A particle in a convex heptagon

The vertices are A(0, 0), B(9, 1), C(9, 2), D(8, 6), E(4, 9), F(1, 8) and G(0, 1). Bound the lowest eigenvalue λ of the continuum −∇² with hard walls.

Bounds are rounded outwards (lower ones down, upper ones up), and mean energies are rounded up. Gaps and errors come from the printed bounds.

Each side has a linear function d that vanishes on it, and a point's distance from it is d/|∇d|.

side | function | length | value at (4, 4) | length/distance
AB | d₁ = 9y − x | √82 | 32 | 41/16
BC | d₂ = 9 − x | 1 | 5 | 1/5
CD | d₃ = 38 − 4x − y | √17 | 18 | 17/18
DE | d₄ = 48 − 3x − 4y | 5 | 20 | 5/4
EF | d₅ = x + 23 − 3y | √10 | 15 | 2/3
FG | d₆ = 7x + 1 − y | 5√2 | 25 | 2
GA | d₇ = x | 1 | 4 | 1/4

The area is S = 59.5, the perimeter P = 30.412, and the last column adds up to Q = 7.8736. As d₁ + 2d₄ + d₆ = 97, the inradius is R ≤ 97/(√82 + 10 + 5√2) ≤ 3.713. With j = 2.4048255… the first zero of J₀, the classical inequalities for convex regions give:

name | inequality | bound
Hersch | λ ≥ (π/2R)² | 0.1789
Makai | λ ≥ (πP/4S)² | 0.1611
Faber–Krahn | λ ≥ πj²/S | 0.3053
Pólya–Szegő | λ ≤ j²Q/2S | 0.3827
Pólya | λ ≤ (πP/2S)² | 0.6447

Next, |∇ψ|² = (∂yψ)² + (∂xψ)². The longest chords in these directions are (77/9)×(0, 1) (between E and (4, 4/9)) and 9×(1, 0) (between G and B). On a chord t×v, the squared derivative along v costs at least π²/t², so λ ≥ π²(81/5929 + 1/81) ≥ 0.2566.

Barta's bound is the infimum of −∇²φ/φ for a positive φ. With φ = d₁^0.9 d₂^0.6 d₃^0.4 d₄^0.5 d₅^0.7 d₆^0.6 d₇^0.4 that ratio is

7.38/d₁² + 0.24/d₂² + 4.08/d₃² + 6.25/d₄² + 2.1/d₅² + 12/d₆² + 0.24/d₇² − 1.08/(d₁d₂) + 3.6/(d₁d₃) + 29.7/(d₁d₄) + 35.28/(d₁d₅) + 17.28/(d₁d₆) + 0.72/(d₁d₇) − 1.92/(d₂d₃) − 1.8/(d₂d₄) + 0.84/(d₂d₅) + 5.04/(d₂d₆) + 0.48/(d₂d₇) − 6.4/(d₃d₄) + 0.56/(d₃d₅) + 12.96/(d₃d₆) + 1.28/(d₃d₇) − 6.3/(d₄d₅) + 10.2/(d₄d₆) + 1.2/(d₄d₇) − 8.4/(d₅d₆) − 0.56/(d₅d₇) − 3.36/(d₆d₇).

Exact Bernstein coefficients on 19 triangles show it to be at least 0.239. At (4.8, 4.9), where d = (39.3, 4.2, 13.9, 14, 13.1, 29.7, 4.8), it is 0.2395. This bound is below Faber–Krahn's.

Crouzeix–Raviart elements prove λ₂ ≥ 0.789, so Temple's bound is mean − variance/(0.789 − mean). The trial states are d₁d₂d₃d₄d₅d₆d₇ times a polynomial. The mean energy and variance below belong to the polynomial that is best for Temple, and Rayleigh's upper bound has its own.

degree | terms | mean | variance | Temple | Rayleigh | gap/Rayleigh | time
0 | 1 | 0.4355 | 0.157 | no bound | 0.4355 | – | 6 ms
1 | 3 | 0.3725 | 0.0698 | 0.2049 | 0.3680 | 44% | 7 ms
2 | 6 | 0.3692 | 0.0679 | 0.2074 | 0.3501 | 41% | 8 ms
4 | 15 | 0.35511 | 0.0519 | 0.2354 | 0.3395 | 31% | 10 ms
6 | 28 | 0.3516 | 0.0367 | 0.2676 | 0.3369 | 21% | 20 ms
8 | 45 | 0.3600 | 0.0296 | 0.2910 | 0.33603 | 13% | 40 ms

Lehmann–Goerisch with 1071 quintic finite-element functions gives 0.3355615 ≤ λ ≤ 0.3355618. Measured from the latter, Temple's error at degree 8 is about 95 times Rayleigh's. At G, with 171.9°, ψ grows as r^1.05, but these polynomials as r².